A sum of squares for the transverse-field Ising model on an infinite chain of period two

Each site has a spin ½ with Pauli matrices X, Y, Z, and a string is a product of these. H is the sum of h over all shifts of the site numbers by multiples of 2. Enclose the ground-state energy per cell, e₀, for
  (a) h = −2Z₁Z₂ − 2Z₂Z₃ − 3X₁ − X₂
  (b) h = −3Z₁Z₂ − 3Z₂Z₃ − 4X₁ − 5X₂

Bounds are rounded outwards (lower ones down, upper ones up). Unless stated otherwise, percentages come from the rounded numbers as printed.

(a) Giving each term its own lowest eigenvalue, e₀ ≥ −8. The aim is to write the energy as a constant plus squares A†A, whose means cannot be negative. H is unchanged by shifts. Average the ground state over them, and write ≃ between operators that then have equal means. In A†A, two strings with real coefficients leave a cross term only if they commute, and a relative factor i reverses that. Take
  A₁ = 3 − 5Z₂Z₃ + 3iY₂Z₃ + 2iY₃Z₄
    A₁†A₁ = 47 − 30Z₂Z₃ − 30X₂ − 20Z₂X₃Z₄
  A₂ = 3Z₂Z₃ − X₃ − 3iZ₂Y₃ − 2Z₂Z₄
    A₂†A₂ = 23 − 18X₃ − 12Z₃Z₄ − 6Z₂Z₃ + 4Z₂X₃Z₄ ≃ 23 − 18X₁ − 12Z₁Z₂ − 6Z₂Z₃ + 4Z₂X₃Z₄
Let W = A₁†A₁ + 5A₂†A₂, and compare it with the energy term by term:
operator | coefficient in W | in 30h
Z₁Z₂ | 5·(−12) = −60 | −60
Z₂Z₃ | −30 + 5·(−6) = −60 | −60
X₁ | 5·(−18) = −90 | −90
X₂ | −30 | −30
Z₂X₃Z₄ | −20 + 5·4 = 0 | 0
1 | 47 + 5·23 = 162 | 0
So 30h ≃ W − 162. As ⟨W⟩ ≥ 0, e₀ ≥ −27/5 = −5.4.

For an upper bound, take these blocks side by side (unnormalized, with Z = 1 on ↑), repeated every two sites:
  3|↑⟩ + |↓⟩ on site 1, with ⟨X₁⟩ = 3/5, ⟨Z₁⟩ = 4/5
  6|↑⟩ + |↓⟩ on site 2, with ⟨X₂⟩ = 12/37, ⟨Z₂⟩ = 35/37
A term's mean is the product of its parts' means in the blocks. This gives ⟨h⟩ = −2·(4/5)·(35/37) − 2·(35/37)·(4/5) − 3·(3/5) − 12/37 = −953/185 ≤ −5.1513.

Hence −5.4 ≤ e₀ ≤ −5.1513, a gap of 4.8% of the trial energy's depth below the spectrum's mean (at 0). A ring of 12 sites gives −5.203 (uncertified). Of the unrounded lower bound's slack in that ring, in shares rounded to add up, the squares in turn hold 67%, 33%.

(b) Term by term, e₀ ≥ −15. Average as before. Take
  A₁ = 10 + Z₁Z₂ − 11X₃ − 4iZ₂Y₃ − 4iZ₃Y₄ − 3Z₁Z₃
    A₁†A₁ = 263 + 20Z₁Z₂ − 220X₃ − 60Z₁Z₃ + 2Z₁Z₂X₃ − 94Z₂Z₃ + 88Y₃Y₄ ≃ 263 + 20Z₁Z₂ − 220X₁ − 60Z₁Z₃ + 2Z₁Z₂X₃ − 94Z₂Z₃ + 88Y₁Y₂
  A₂ = 4 − 2Z₁Z₂ − Z₂Z₃ − 3X₂ + iY₁Z₂
    A₂†A₂ = 31 − 16Z₁Z₂ − 8Z₂Z₃ − 24X₂ + 4Z₁Z₃ − 4X₁ − 6Y₁Y₂
Let W = A₁†A₁ + 15A₂†A₂:
operator | in W | in 72h
Z₁Z₂ | 20 + 15·(−16) = −220 | −216
Z₂Z₃ | −94 + 15·(−8) = −214 | −216
X₁ | −220 + 15·(−4) = −280 | −288
X₂ | 15·(−24) = −360 | −360
Z₁Z₃ | −60 + 15·4 = 0 | 0
Z₁Z₂X₃ | 2 | 0
Y₁Y₂ | 88 + 15·(−6) = −2 | 0
1 | 263 + 15·31 = 728 | 0
So 72h ≃ W − 728 + 4Z₁Z₂ − 2Z₂Z₃ − 8X₁ − 2Z₁Z₂X₃ + 2Y₁Y₂. As ⟨W⟩ ≥ 0 and no string's mean exceeds 1 in size, e₀ ≥ (−728 − 4 − 2 − 8 − 2 − 2)/72 = −373/36 ≥ −10.3612.

For an upper bound, start from the state with X₁ = X₂ = 1, repeated every two sites. With c = cos θ and s = sin θ, U = exp(iθG/2) has U†PU = cP + i·sPG if P anticommutes with G. Apply U, with all its repeats, in turn for
  G = Z₁Y₂, c₁ = 24/25, s₁ = 7/25
  G = Y₂Z₃, c₂ = 24/25, s₂ = 7/25
Only products of the fixed strings have nonzero means in the starting state, so ⟨Z₁Z₂⟩ = s₁c₂ = 168/625, ⟨Z₂Z₃⟩ = c₁s₂ = 168/625, ⟨X₁⟩ = ⟨X₂⟩ = c₁c₂ = 576/625. This gives ⟨h⟩ = −3·(168/625) − 3·(168/625) − 4·(576/625) − 5·(576/625) = −9.9072.

Hence −10.3612 ≤ e₀ ≤ −9.9072, a gap of 4.6% of the trial energy's depth below the spectrum's mean (at 0). A ring of 12 sites gives −10.034. The squares hold 40%, 15%, and the leftover terms 45%.